Stability against breakup of charges (+3, −2, −4, +3) of masses (10, 5, 2, 1)

Four point charges move in continuous three-dimensional space, with H = Σ pᵢ²/2mᵢ + Σᵢ<ⱼ qᵢqⱼ/rᵢⱼ and ħ = 1. Particles 1 to 4 have charges +3, −2, −4, +3 and masses 10, 5, 2, 1. E is the bottom of the spectrum, at zero total momentum. Labels such as 12 name groups of particles. Is there a bound state, and by how much?

All bounds are rounded outwards (lower ones down, upper ones up). Percentages come from the printed numbers and, except the first trial function's, are rounded down.

By the HVZ theorem the continuum starts at the lowest breakup into two fragments. A trial energy proves binding only against lower bounds on those. A fragment with no attraction counts as 0, and a pair with attraction −g/r and ν = 1/mᵢ + 1/mⱼ has −g²/(2ν). Triples are bounded below by a verified local energy (Barta) or by their pairs. Upper bounds come from Gaussians or from their own breakups. Rounded outwards:
12: g = 6, ν = 0.3, energy −60
13: g = 12, ν = 0.6, energy −120
24: g = 6, ν = 1.2, energy −15
34: g = 12, ν = 1.5, energy −48
123: [−120.171, −120.000], not shown to be below its pair 13
124: [−60.094, −60.000], not shown to be below its pair 12
134: [−124.803, −124.461], at least 3.7% below its pair 13
234: [−48.070, −48.000], not shown to be below its pair 34

The breakups are:
fragments | their charges | energy
13 + 24 | −1, +1 | −135
134 + 2 | +2, −2 | [−124.803, −124.461]
123 + 4 | −3, +3 | [−120.171, −120.000]
12 + 34 | +1, −1 | −108
124 + 3 | +4, −4 | [−60.094, −60.000]
234 + 1 | −3, +3 | [−48.070, −48.000]
14 + 23 | +6, −6 | 0
The lowest is 13 + 24. If the lowest breakup has oppositely charged fragments, their 1/r tail binds them. Here every breakup is of that type. So the system is bound whatever a trial function gives.

A first trial function is exp(−Σ aᵢⱼrᵢⱼ²), with a₁₂ = 1.0, a₁₃ = 110, a₂₄ = 7.0, a₃₄ = 0.41 and the rest zero. Its kinetic energy is (3/2)Σaν ≈ (3/2)(1.0 × 0.3 + 110 × 0.6 + 7.0 × 1.2 + 0.41 × 1.5) ≈ 113.0. Each ⟨1/r⟩ is √(8/(πΩ)), where Ω is the pair's resistance in a network of conductances aᵢⱼ: Ω₁₂ = 0.7215, Ω₁₃ = 0.009068, Ω₁₄ = 0.7791, Ω₂₃ = 0.7255, Ω₂₄ = 0.1372, Ω₃₄ = 0.7824. The potential energy is −6 × 1.879 − 12 × 16.76 + 9 × 1.808 + 8 × 1.873 − 6 × 4.308 − 12 × 1.804 ≈ −228.6. The total, about −115.6, is 14% short of −135.000.

Sums of such Gaussians, with every aᵢⱼ locally optimized as a random search adds terms, under a growing cap on their widths, give in ball arithmetic the upper bounds U. Margins are relative, and rounded down.
Gaussians | U | margin below −135.000 | seconds
1 | −115.6 | −14.4% | 0.02
3 | −133.0 | −1.49% | 0.08
8 | −135.8 | 0.592% | 0.3
20 | −136.960 | 1.45% | 1.1
60 | −137.486 | 1.84% | 3.0
200 | −137.554 | 1.89% | 12

U first passes −135.000 with eight Gaussians. The system is bound, by at least 2.55. A separate splitting of H into triples gives E ≥ −147.51, so the binding energy is at most 12.6.

In the last trial state (⟨1/r⟩ is rounded so as to raise the energy, and ⟨r⟩ is uncertified):
pairs | qᵢqⱼ | ⟨1/r⟩ | ⟨r⟩ | ⟨r⟩ of the pair alone
12 | −6 | 4.9699 | 0.343 | 0.0750
13 | −12 | 19.303 | 0.0793 | 0.0750
14 | +9 | 3.8244 | 0.374 | –
23 | +8 | 4.0183 | 0.356 | –
24 | −6 | 5.2262 | 0.281 | 0.300
34 | −12 | 4.0715 | 0.375 | 0.188